Pairing of 16 active neutrons in the orbits above ⁴⁰Ca: quasi-spin bounds

Above a frozen core, the model keeps five levels (f7/2, p3/2, p1/2, f5/2, g9/2) at ε = 0, 2.1, 4, 6.5, 8.5 MeV, with room for Ω = 4, 2, 1, 3, 5 time-reversed pairs. All 16 neutrons are paired (seniority 0). With p_j pairs in level j, and S₊ = Σ S_j₊ creating a pair in any state,
H = 4.2 p₂ + 8 p₃ + 13 p₄ + 17 p₅ − G S₊S₋, G = 0.3 MeV.
Bound the lowest energy E in this sector.

Bounds are rounded outwards (lower ones down, upper ones up), and the terms that go into them to the safe side. Gaps come from the printed numbers, unless stated otherwise.

The levels are quasi-spins 2, 1, 1/2, 3/2, 5/2, with S_j₊S_j₋ = p_j(Ω_j − p_j + 1). The Fermi sea p = (4, 2, 1, 1, 0) gives E ≤ 29.4 − 0.3·(4·1 + 2·1 + 1·1 + 1·3) = 26.4. The total quasi-spin is ≤ 15/2, so its Casimir gives S₊S₋ ≤ 8·8 = 64 and E ≥ 29.4 − 0.3·64 = 10.2. The state φ that attains 64 fills each level to 8/15, and has energy (8/15)·140.4 − 19.2 ≤ 55.680.

Schur complement. The state φ draws 8 of 15 places without replacement, so its energy variance is (8·7/14)·[2051.28/15 − (140.4/15)²] ≤ 196.5696. Orthogonal to φ the quasi-spin is ≤ 13/2, so S₊S₋ ≤ 7·7 and H ≥ 29.4 − 0.3·49 = 14.7. The lower root of (55.68 − E)(14.7 − E) = 196.5696 gives E ≥ 10.362.

Two-level pieces. Write H as a sum of four pieces, each with one step of the spectrum and a share of G, so that E is at least the sum of their minima. With q pairs above level k, a piece is tridiagonal in q, for two quasi-spins that Perron–Frobenius makes maximal.
k | piece | quasi-spins | q | lowest ≥
1 | 4.2 q − 0.003 S₊S₋ | 2, 11/2 | 4 to 8 | 16.6916
2 | 3.8 q − 0.072 S₊S₋ | 3, 9/2 | 2 to 8 | 5.8100
3 | 5 q − 0.168 S₊S₋ | 7/2, 4 | 1 to 8 | 1.6074
4 | 4 q − 0.057 S₊S₋ | 5, 5/2 | 0 to 5 | −1.4795
Piece 1 has diagonal (16.692, 20.877, 25.074, 29.283, 33.504) and off-diagonal −0.003·(√140, √216, √210, √128). Shifted by −16.6916, its pivots are 0.000400, 1.04, 8.38, 12.6, 17 > 0.
Piece 2 has diagonal (6.016, 9.168, 12.608, 16.336, 20.352, 24.656, 29.248) and off-diagonal −0.072·(√126, √240, √300, √288, √210, √96). Shifted by −5.8100, its pivots are 0.206, 0.187, 0.152, 0.293, 9.45, 18.7, 23 > 0.
Piece 4 has diagonal (−1.368, 2.119, 5.834, 9.777, 13.948, 18.347) and off-diagonal −0.057·(√120, √224, √270, √240, √140). Shifted by 1.4795, its pivots are 0.112, 0.102, 0.166, 5.96, 15.3, 20 > 0.
Summing all four, E ≥ 22.629.

Barta. No off-diagonal element of H is positive, so E is at least the least local energy Hψ/ψ of any ψ > 0. With the amplitude Π x_j^p_j on each placement of the 8 pairs, Hψ/ψ = Σ 2ε_j p_j − G[8 + (Σ p_j/x_j)(Σ (Ω_j − p_j) x_j)]. For x = 1, 1, 1, 0.3, 0.14, the five lowest of the 101 fillings p and the highest are
(4, 2, 1, 1, 0): 29.4 − 0.3·(8 + (31/3)·1.3) ≥ 22.970
(4, 2, 0, 2, 0): 34.4 − 0.3·(8 + (38/3)·2) ≥ 24.400
(4, 2, 1, 0, 1): 33.4 − 0.3·(8 + 14.1429·1.46) ≥ 24.805
(4, 2, 0, 1, 1): 38.4 − 0.3·(8 + 16.4762·2.16) ≥ 25.323
(0, 0, 0, 3, 5): 124 − 0.3·(8 + (320/7)·7) ≥ 25.600
(0, 2, 1, 3, 2): 89.4 − 0.3·(8 + 27.2858·4.42) ≥ 50.819
So E ≥ 22.970.

Pair vibrations (RPA). Close the lowest three levels, with seven pairs and energy 16.4. Let b = S_j₋/√Ω_j above and S_j₊/√Ω_j below. Then b†b is at most the number of excitations and [b, b†] ≤ 1, so Bogoliubov's sum of squares for true bosons, if stable, still bounds H from below. The modes solve
4/z + 2/(z − 4.2) + 1/(z − 8) + 3/(13 − z) + 5/(17 − z) = 1/0.3.
At z = 11.0126 the left side is at most 0.363221 + 0.293574 + 0.331940 + 1.509510 + 0.835088 < 1/0.3, so this chemical potential is stable, and the roots below that are ≤ 1.1232, 5.1508 and 8.9016. Their shifts from the closed levels give the zero-point energy, and the extra pair counts at the chemical potential, so E ≥ 16.4 + 11.0126 − (1.1232 − 0) − (5.1508 − 4.2) − (8.9016 − 8) ≥ 24.437.

The projected BCS state (S₁₊ + 0.69 S₂₊ + 0.41 S₃₊ + 0.082 S₄₊ + 0.028 S₅₊)⁸|0⟩/8! has a squared norm of about 0.00104, the t⁸ coefficient of (1 + t)⁴ (1 + 0.4761 t)² (1 + 0.1681 t) (1 + 0.006724 t)³ (1 + 0.000784 t)⁵. It has ⟨p⟩ ≈ 3.97, 1.96, 0.950, 0.927, 0.193 and, from unrounded values, Σ 2ε_j⟨p_j⟩ ≤ 31.18268 and ⟨S₊S₋⟩ ≥ 19.80714, so E ≤ 31.18268 − 0.3·19.80714 ≤ 25.2406. Barta's least and greatest local energies Hψ/ψ for a converged ψ > 0 (101 components, 10 ms) give 25.1667 ≤ E ≤ 25.1668, with ⟨p⟩ ≈ 3.96, 1.96, 0.952, 0.946, 0.174. That upper bound is a gain of 1.2332 MeV on the sea, of which this projected state misses 6.0%.

The column G = 0.3 gives the gap from each lower bound above to 25.1668, as a share of that gain. The other two use their own gains, and retuned, unrounded bounds.
method | G = 0.075 | G = 0.3 | G = 1.2 | time
Casimir | 7001% | 1214% | 116% | <1 ms
Schur | 12148% | 1201% | 76% | <1 ms
two-level pieces | 790% | 206% | 11% | 60 ms
Barta | 444% | 178% | 15% | 50 ms
bosons | 19% | 59% | 67% | 90 ms